The vorticity at which a superconducting disc nucleates in a non-uniform field

The linearized Ginzburg–Landau operator H = (−i∇ − A)² − 6r² acts on the continuum disc r < 1, with ∂ψ/∂r = −2ψ at r = 1. The field is B = 4 + 12r², plus a line of 0.25 flux quanta at the centre, where ψ vanishes, so A_φ = 0.25/r + 2r + 3r³. Which angular factor e^(imφ) has the lowest level E, and what is E?

Bounds are rounded outwards (lower ones down, upper ones up). Gaps come from the printed numbers.

The enclosed flux is Φ = 0.25 + 2r² + 3r⁴ quanta, and sector m has the potential (m − Φ)²/r² − 6r². Since 0.25 ≤ Φ ≤ 5.25, any m < 0 or m > 6 has a higher potential everywhere than the nearer of those two, and can't be lowest. Put x = r² and write the radial function as r^|m − 0.25| f(x). For f > 0 obeying the boundary conditions, a sector's lowest level lies within the range of Hf/f (Barta). When its numerator and denominator are expanded in x^j(1 − x)^(n − j), with n the larger degree, Hf/f is a weighted mean of the ratios of their coefficients. Numerical solutions suggest separating the sectors at 5.4.

m = 1: Hf = [−8x f″ − 14f′ − (6 + 13x − 24x² − 18x³)f]/2, with f′(1) = −(11/8)f(1).
  f = 36 − 42x + 6x² + 14x³ − 7x⁴ + x⁵, f′ = −42 + 12x + 42x² − 28x³ + 5x⁴,
  Hf/f = (372 − 480x + 114x² + 542x³ − 982x⁴ + 529x⁵ + 71x⁶ − 102x⁷ + 18x⁸)/(72 − 84x + 12x² + 28x³ − 14x⁴ + 2x⁵).
The ratios are 372/72 ≈ 5.17, 2496/492 ≈ 5.07, 7170/1440 ≈ 4.98, 11978/2368 ≈ 5.06, 12678/2406 ≈ 5.27, 8333/1558 ≈ 5.35, 3232/634 ≈ 5.10, 709/150 ≈ 4.73, 82/16 ≈ 5.13, all below 5.4.

m = 0: Hf = [−8x f″ − 10f′ + (2 − x + 24x² + 18x³)f]/2, with f′(1) = −(9/8)f(1).
  f = 38 − 51x + 21x², f′ = −51 + 42x,
  Hf/f = (586 − 896x + 1005x² − 561x³ − 414x⁴ + 378x⁵)/(76 − 102x + 42x²).
The ratios are 586/76 ≈ 7.71, 2034/278 ≈ 7.32, 3281/394 ≈ 8.33, 2938/274 ≈ 10.72, 825/98 ≈ 8.42, 98/16 ≈ 6.13, all above 5.4.

m = 2: Hf = [−8x f″ − 22f′ − (14 + 25x − 24x² − 18x³)f]/2, with f′(1) = −(15/8)f(1).
  f = 82 − 94x + 5x² + 42x³ − 23x⁴ + 4x⁵, f′ = −94 + 10x + 126x² − 92x³ + 20x⁴,
  Hf/f = (920 − 1034x − 540x² + 2739x³ − 3380x⁴ + 1617x⁵ + 104x⁶ − 318x⁷ + 72x⁸)/(164 − 188x + 10x² + 84x³ − 46x⁴ + 8x⁵).
The ratios are 920/164 ≈ 5.61, 6326/1124 ≈ 5.63, 17982/3286 ≈ 5.47, 29305/5380 ≈ 5.45, 30425/5424 ≈ 5.61, 20017/3468 ≈ 5.77, 8011/1382 ≈ 5.80, 1798/316 ≈ 5.69, 180/32 ≈ 5.63, all above 5.4.

m = 3: Hf = [−8x f″ − 30f′ − (22 + 37x − 24x² − 18x³)f]/2, with f′(1) = −(19/8)f(1).
  f = 50 − 68x + 29x² − 3x³, f′ = −68 + 58x − 9x²,
  Hf/f = (940 − 2558x + 3492x² − 1739x³ − 417x⁴ + 450x⁵ − 54x⁶)/(100 − 136x + 58x² − 6x³).
The ratios are 940/100 ≈ 9.40, 3082/464 ≈ 6.64, 4802/878 ≈ 5.47, 5449/866 ≈ 6.29, 3838/470 ≈ 8.17, 1217/134 ≈ 9.08, 114/16 ≈ 7.13, all above 5.4.

m = 4: Hf = [−8x f″ − 38f′ − (30 + 49x − 24x² − 18x³)f]/2, with f′(1) = −(23/8)f(1).
  f = 54 − 69x + 23x², f′ = −69 + 46x,
  Hf/f = (1002 − 2692x + 3987x² − 1811x³ − 690x⁴ + 414x⁵)/(108 − 138x + 46x²).
The ratios are 1002/108 ≈ 9.28, 2318/402 ≈ 5.77, 3239/574 ≈ 5.64, 4018/390 ≈ 10.30, 1891/126 ≈ 15.01, 210/16 ≈ 13.13, all above 5.4.

m = 5: Hf = [−8x f″ − 46f′ − (38 + 61x − 24x² − 18x³)f]/2, with f′(1) = −(27/8)f(1).
  f = 61 − 79x + 26x², f′ = −79 + 52x,
  Hf/f = (1316 − 3527x + 5295x² − 2384x³ − 798x⁴ + 468x⁵)/(122 − 158x + 52x²).
The ratios are 1316/122 ≈ 10.79, 3053/452 ≈ 6.75, 4347/640 ≈ 6.79, 5499/428 ≈ 12.85, 2791/134 ≈ 20.83, 370/16 ≈ 23.13, all above 5.4.

m = 6: Hf = [−8x f″ − 54f′ − (46 + 73x − 24x² − 18x³)f]/2, with f′(1) = −(31/8)f(1).
  f = 74 − 101x + 35x², f′ = −101 + 70x,
  Hf/f = (2050 − 5096x + 7539x² − 3647x³ − 978x⁴ + 630x⁵)/(148 − 202x + 70x²).
The ratios are 2050/148 ≈ 13.85, 5154/538 ≈ 9.58, 7655/742 ≈ 10.32, 8894/478 ≈ 18.61, 4211/142 ≈ 29.65, 498/16 ≈ 31.13, all above 5.4.

So the ground state has m = 1. Polynomials fitted to flatten Hf/f about the numerical energies, checked exactly, for it and for m = 2, which lies about 0.522 higher:
degree | E ≥ | E ≤ | m = 2 level ≥ | ≤ | E's gap/splitting | seconds
3 | 4.7 | 5.8 | 4.9 | 6.6 | 2.1 | 0.01
4 | 4.98 | 5.24 | 5.49 | 5.75 | 0.50 | 0.02
6 | 5.0990 | 5.1042 | 5.6200 | 5.6275 | 0.010 | 0.02
8 | 5.10148 | 5.10162 | 5.62364 | 5.62378 | 2.7e-4 | 0.04
11 | 5.10155391 | 5.10155408 | 5.62371127 | 5.62371141 | 3.3e-7 | 0.06

The candidate sectors' lowest levels are about 7.994 (m = 0), 5.102 (m = 1), 5.624 (m = 2), 7.283 (m = 3), 10.519 (m = 4), 15.544 (m = 5) and 22.469 (m = 6).

The lowest sector as B is scaled, with the flux line fixed:
factor | m | lower | upper
0.3 | 0 | 2.0301 | 2.0302
0.55 | 1 | 2.5032 | 2.5033
0.85 | 1 | 4.0432 | 4.0433
1 | 1 | 5.1015 | 5.1016
1.1 | 1 | 5.8646 | 5.8647